Casimir inequalities for the spin-(½, 1, 3/2) Heisenberg strip of corner-sharing triangles with pendant spins

Each cell n ∈ ℤ has spins aₙ, bₙ and cₙ of lengths ½, 1 and 3/2 (ħ = 1), and

H = Σₙ [2 (aₙ·bₙ + bₙ·aₙ₊₁) + 3 aₙ·aₙ₊₁ + bₙ·cₙ].

Bound the ground-state energy per cell, e, in exact rationals by adding angular momenta.

Bounds and percentage ranges are rounded outwards (lower ends down, upper ends up), but a fraction's decimal after ≈ is rounded to the nearest. The gap and percentages come from the printed bounds.

Averaged over n, let x = ⟨aₙ·bₙ + bₙ·aₙ₊₁⟩/2, y = ⟨aₙ·aₙ₊₁⟩ and z = ⟨bₙ·cₙ⟩, so that e = 4x + 3y + z. A block here is two groups of spins, with one coupling inside each and one between them. The pairs in a group of total length A add up to [A(A + 1) − Σs(s + 1)]/2, and groups of lengths A ≥ B have a scalar product in [−B(A + 1), AB]. A block's lowest level, averaged over its images under the lattice's symmetries, is a linear inequality on the means, and a linear program combines these.

Single bonds give x ≥ −1, y ≥ −3/4 and z ≥ −5/2, so e ≥ −4 − 9/4 − 5/2 = −35/4 = −8.75.

Blocks of three spins:
- With a₁ + a₂ of length 0 or 1, b₁·(a₁ + a₂) + 2 a₁·a₂ is at least 0 − 3/2 = −3/2 or −2 + 1/2 = −3/2, so x + y ≥ −3/4 (the last optimum had −7/4).
- b₁·(a₁ + c₁) ≥ −1×(2 + 1), so x + z ≥ −3 (was −7/2).
Then e = 3(x + y) + (x + z) ≥ −9/4 − 3 = −21/4 = −5.25. An optimal point is x = −1/2, y = −1/4, z = −5/2. Such blocks of four, five or six gain nothing in x, y and z alone.

Bring in the uncoupled p = ⟨aₙ·cₙ + cₙ·aₙ₊₁⟩/2, which must cancel in the end:
- With a₁ + c₁ + a₂ of length ½, 3/2 or 5/2, 5 b₁·(a₁ + c₁ + a₂) + 2 (a₁·c₁ + a₁·a₂ + c₁·a₂) is at least −5 − 9/2 = −19/2, −25/2 − 3/2 = −14 or −35/2 + 7/2 = −14, so 10x + 2y + 5z + 4p ≥ −14.
- With a₁ + a₂ of length 0 or 1, −2 c₁·(a₁ + a₂) + 3 a₁·a₂ is at least 0 − 9/4 = −9/4 or −3 + 3/4 = −9/4, so 3y − 4p ≥ −9/4.
Then e = 2(x + y) + (1/5)(10x + 2y + 5z + 4p) + (1/5)(3y − 4p) ≥ −3/2 − 14/5 − 9/20 = −19/4 = −4.75. An optimal point is x = −1/4, y = −1/2, z = −9/4, p = 3/16.

All two-group blocks of up to six among seven consecutive spins (ordered a₁, b₁, c₁, a₂, …), with 13 unknowns, stay at −19/4. The uncoupled p was picked with hindsight, by trying subsets of the means in this program's certificate.

From above, take products of blocks in which two groups at full length are coupled to their least total spin. The projection theorem gives the moments, and a bond between blocks has their product. Periods of 1, 2 and 3 cells were searched.
- Single spins, repeated every cell: point a₁, c₁ up and b₁ down. Then x = −1/2, y = 1/4 and z = −3/2, so e ≤ −11/4 = −2.75.
- Pairs, repeated every two cells: couple a₁ with a₂ to a singlet, so that ⟨a₁·a₂⟩ = −3/4; couple c₁ with b₁ to total spin ½, pointing up, so that ⟨b₁·c₁⟩ = −5/2, ⟨cᶻ₁⟩ = 5/6 and ⟨bᶻ₁⟩ = −1/3; likewise c₂ with b₂, pointing up. Then x = 0, y = (−3/4 + 0)/2 = −3/8 and z = −5/2, so e ≤ −29/8 = −3.625.
- Up to five spins, repeated every two cells: couple a₁ + c₁ (spin 2) with b₁ to total spin 1, pointing up, so that ⟨a₁·b₁⟩ = −3/4, ⟨b₁·c₁⟩ = −9/4, ⟨aᶻ₁⟩ = 3/8, ⟨cᶻ₁⟩ = 9/8 and ⟨bᶻ₁⟩ = −1/2; likewise a₂ + c₂ with b₂, pointing down. Then x = (−2×3/4 + 2×3/16)/4 = −9/32, y = −9/64 and z = −9/4, so e ≤ −243/64 ≈ −3.7969.

Numerically, locally translation-invariant density matrices on 8 spins certify e ≥ −4.405 (1 s for the best cluster tried), and a matrix-product state of bond dimension 32 certifies e ≤ −4.290 (2 s). The gap between the rational bounds −19/4 and −243/64 is 0.953, about 22% of |e| ≈ 4.290. By the numerical bounds, the rational lower bound's own error is 36 to 49% of that gap.

The matrix-product state has x = −0.300, y = −0.261, z = −2.307 and p = 0.309 (uncertified). Its excess over −19/4 is the sum of each inequality's slack times its multiplier:

inequality | slack | multiplier | product
x + y ≥ −3/4 | 0.189 | 2 | 0.378
10x + 2y + 5z + 4p ≥ −14 | 0.179 | 1/5 | 0.036
3y − 4p ≥ −9/4 | 0.231 | 1/5 | 0.046

These products, from the rounded means, add up to 0.460.

With coupling J on the z bonds, e = 4x + 3y + Jz. Keep to coupled pairs. Other blocks then matter too:
- a₂·(b₁ + b₂) ≥ −½×(2 + 1), so x ≥ −3/4.
- b₁·(a₁ + c₁ + a₂) ≥ −1×(5/2 + 1), so 2x + z ≥ −7/2.

J | optimal x, y, z | e ≥
0 to 1/2 | −3/4, 0, −2 | −3 − 2J
1/2 to 12 | −1/2, −1/4, −5/2 | −11/4 − (5/2)J